Quantum bond vibrations in cyclopentadienyl, C₅H₅

In a Su–Schrieffer–Heeger model without Coulomb terms, 5 π electrons in all, each of spin ½, move on 5 carbon atoms, bonded along 1–2–3–4–5–1. The one-electron matrix h has −t on each of the 5 bonds, and each t is the coordinate of its own untruncated oscillator, with the potential (t − 1)²/κ and the quantum ω. In units of an unstrained bond's hopping, κ = 1 and ω = 0.1. Enclose the ground energy E, counted from the free oscillators' zero-point energy.

Bounds are rounded outwards (lower ones down, upper ones up), and both terms of a bond's energy are rounded so as to lower it. The tables' gaps come from the printed numbers.

At t = 1, det(x + h) = (x − 2)(x² + x − 1)². The occupied Hückel levels are −2.000, −0.618, −0.618, the last singly, which give −5.854. A Lewis structure that doubles 1–5, 3–4, at t = 2, gives E ≤ −2·3 = −6.

At any geometry the electrons' energy is at least −tr|X|, with X = h − μ, and tr|X| ≤ tr(A + XA⁻¹X)/2 for every matrix A > 0. That is quadratic in the t's, so H lies above a set of softened harmonic oscillators. For μ = 0 and a diagonal A, each atom adds −A/2. A bond gains −ct², with c the mean of 1/A on its two atoms, and its ground energy is −c/(1 − κc) + (ω/2)(√(1 − κc) − 1).
A = 2.4, as in McClelland's bound, gives E ≥ −5·1.2 − 5(0.7143 + 0.0119) = −9.631.

From above, relaxing the bonds to t = 1 + κp, with p the bond order, moves the levels to −3.17, −1.25, −0.73, at an elastic cost of 1.872. From the unrounded levels, that determinant gives E ≤ −7.699, and mixing in states with one phonon and one electron–hole pair gives E ≤ −7.733 (50 ms). The tables give upper minus lower bound relative to the upper bound's gain over Hückel, here 1.879. The choice A = |X|, with μ at the Fermi level, makes the inequality exact at one geometry, but here μ lies on the half-filled level, so |X| is singular. The first row is worked above, and the last bound is a separate certificate with a full matrix A.
A | E ≥ | gap
a number | −9.631 | 101%
optimized (70 ms) | −8.273 | 29%

The optimized A leaves frequencies of 0.08, 0.08, 0.60, 0.60, 0.76 times ω. Against the determinant it loses 0.574, 75% of that in the potential's minimum and 25% in zero-point energy, while the phonon admixture gains 0.034. Uncertified:
bonds | relaxed t | mean t in the lower bound
1–2, 4–5 | 1.79 | 1.58
1–5 | 1.31 | 1.58
2–3, 3–4 | 1.51 | 1.58

one change | range of relaxed t | E ≥, optimized A | E ≤ | gap
ω = 0.03 | as above | −8.171 | −7.710 | 25%
ω = 0.3 | as above | −8.541 | −7.783 | 39%
ω = 0.5 | as above | −8.775 | −7.822 | 48%
ω = 1 | as above | −9.266 | −7.896 | 67%
κ = 0.1 | 1.04 to 1.08 | −6.166 | −6.045 | 63%
κ = 0.2 | 1.07 to 1.15 | −6.410 | −6.233 | 47%
κ = 0.3 | 1.11 to 1.23 | −6.645 | −6.420 | 40%
κ = 1.2 | 1.36 to 1.96 | −8.742 | −8.110 | 28%
κ = 1.5 | 1.42 to 2.21 | −9.449 | −8.678 | 27%